TM gap above band 4 of a rectangular photonic crystal of round rods, with plane group p2mg

Light in the plane of an infinite crystal obeys −∇²E = (2πν)² εE, for the field perpendicular to the plane, where ν is 1 over the vacuum wavelength. The cell is spanned by perpendicular vectors of lengths 1 and 1.5. With centres in fractional coordinates, ε = 12 in discs of radius 0.09 centred at (0, 0) and (1/2, 0); ε = 12 in discs of radius 0.06 centred at (1/4, 0.3) and (3/4, 0.7); and ε = 1 elsewhere. Bound max ν₄(k) and min ν₅(k) over the Brillouin zone.

Bounds, including that on |k|, are rounded outwards (lower ones down, upper ones up). So are the percentages that bound gap/midgap, which come from the printed bounds on ν.

Wave vectors are listed in the reciprocal basis, so exp(2πi G·r) is periodic for integers G = (h, j), and |G|² = h² + (4/9)j². The discs fill f = 2×π×0.09²/1.5 ≈ 0.03393 and 2×π×0.06²/1.5 ≈ 0.01508 of the cell. So ε has mean 1.539 and Fourier coefficients 11 × Σ f F S, where F = 2J₁(x)/x at x = 2π|G| × radius, and S is the mean of exp(−2πi G·r) over the centres. These are the first few, with each entry calculated from unrounded values:

G | G² | x | F | S | coefficient
(0, 1) | 4/9 | 0.38, 0.25 | 0.982, 0.992 | 1, −0.309 | 0.316
(1, 0) | 1 | 0.57, 0.38 | 0.961, 0.982 | 0, 0 | 0
(1, 1) | 13/9 | 0.68, 0.45 | 0.943, 0.975 | 0, −0.951 | −0.154
(0, 2) | 16/9 | 0.75, 0.50 | 0.931, 0.969 | 1, −0.809 | 0.217
(1, 2) | 25/9 | 0.94, 0.63 | 0.893, 0.951 | 0, 0.588 | 0.093
(2, 0) | 4 | 1.13, 0.75 | 0.848, 0.931 | 1, −1 | 0.162
(0, 3) | 4 | 1.13, 0.75 | 0.848, 0.931 | 1, 0.809 | 0.442

Write [g] for a function's matrix in the kept plane waves. Ritz's method, with [ε], gives upper bounds. By Cauchy–Schwarz, multiplication by a positive g is at least the operator that is [1/g]⁻¹ on those waves and 0 on the rest. Apply that to g = c − ε, with a constant c > 12. The omitted waves then decouple and see ε = c. So replacing [ε] by c − [1/g]⁻¹ gives lower bounds, so long as each omitted wave has |k + G|² ≥ cν².

Symmetry and time reversal leave 1/4 of the zone, a quadrilateral with corners Γ = (0, 0), Y = (0, 1/2), X = (1/2, 0) and S = (1/2, 1/2). There |k| ≤ 0.601, so c = (least omitted |G| − 0.601)²/0.9², rounded down, serves up to ν = 0.9. Where a coarse search puts the edges:

waves | next G² | c | ν₄ at Y | ν₅ at X | time
15 | 4 | 2.41 | ≤ 0.694, no lower bound | ≤ 0.757, no lower bound | 5 ms
47 | 97/9 | 8.88 | ≤ 0.652, no lower bound | ≤ 0.746, no lower bound | 8 ms
133 | 256/9 | 27.6 | [0.601, 0.631] | [0.729, 0.740] | 48 ms
349 | 676/9 | 80.3 | [0.6225, 0.6266] | [0.7360, 0.7374] | 0.4 s

With 349 waves, the symmetry points and corners have:

k | vacuum ν² | ν₄ | ν₅
Γ | 0, 4/9 (×2), 1 (×2) | [0.546, 0.551] | [0.835, 0.840]
Y | 1/9 (×2), 1 (×2), 10/9 (×4) | [0.622, 0.627] | [0.816, 0.820]
X | 1/4 (×2), 25/36 (×4) | [0.568, 0.572] | [0.736, 0.738]
S | 13/36 (×4), 5/4 (×4) | [0.517, 0.520] | [0.766, 0.769]

The quadratic form is convex in k. So on a triangle, the top Ritz value in the centre's four lowest states is greatest at a corner, and bounds ν₄ from above. Five triangles give ν₄ ≤ 0.6479:

corners | its ν there
Γ, (0, 1/4), (1/4, 1/4) | 0.5586, 0.6006, 0.6194
Γ, X, S | 0.6479, 0.6222, 0.6441
(0, 1/4), Y, (1/4, 1/4) | 0.6033, 0.6439, 0.6128
(1/4, 1/4), Y, (1/4, 1/2) | 0.6150, 0.6420, 0.6266
(1/4, 1/4), (1/4, 1/2), S | 0.6312, 0.6266, 0.5588

For ν₅, take the lower-bound form, replace it by its tangent in k at the centre, and add a large penalty, of rank four, on its own four lowest states there. The least eigenvalue is then at most ν₅², and concave in k, so it's least at a corner. Five triangles give ν₅ ≥ 0.6638:

corners | its ν there
Γ, Y, (1/4, 1/4) | 0.8086, 0.7966, 0.7651
Γ, (1/4, 0), (1/4, 1/4) | 0.8155, 0.7671, 0.7697
(1/4, 0), X, (1/4, 1/4) | 0.7624, 0.6822, 0.7696
(1/4, 1/4), Y, S | 0.7794, 0.7791, 0.6638
(1/4, 1/4), X, S | 0.7480, 0.6861, 0.7269

Now bisect the worst cell repeatedly, each half keeping its parent's bound if that is better.

triangles | max ν₄ ≤ | min ν₅ ≥ | gap/midgap ≥ | time
2 + 2 | 0.6688 | 0.5759 | not proved | 0.2 s
5 + 5 | 0.6479 | 0.6638 | 2.4% | 0.6 s
20 + 20 | 0.6281 | 0.7305 | 15.0% | 2.7 s
80 + 80 | 0.6266 | 0.7320 | 15.5% | 11 s

So 0.6266 < ν < 0.7320 has no TM mode. Conversely ν₄ ≥ 0.6225 at Y and ν₅ ≤ 0.7330 at (7/16, 0), which encloses both edges and limits the ratio to 16.4%. Before rounding, the cutoff's uncertainty in those two levels makes up nearly all of the enclosures' combined width. Those two Ritz states hold 72% and 13% of their electric energy where ε = 12.

TE modes fill this gap: band 4 runs from below 0.585 at S to above 0.899 at Y.

With 147 waves and other sizes:

radius | max ν₄ | min ν₅
0.075, 0.045 | [0.658, 0.714] | [0.739, 0.751]
0.085, 0.055 | [0.611, 0.657] | [0.729, 0.748]
0.095, 0.065 | [0.570, 0.606] | [0.718, 0.732]
0.105, 0.075 | [0.534, 0.562] | [0.705, 0.718]

Raising ε anywhere lowers every frequency, so 0.657 < ν < 0.718 stays free of TM modes even if each radius errs independently by up to 0.005.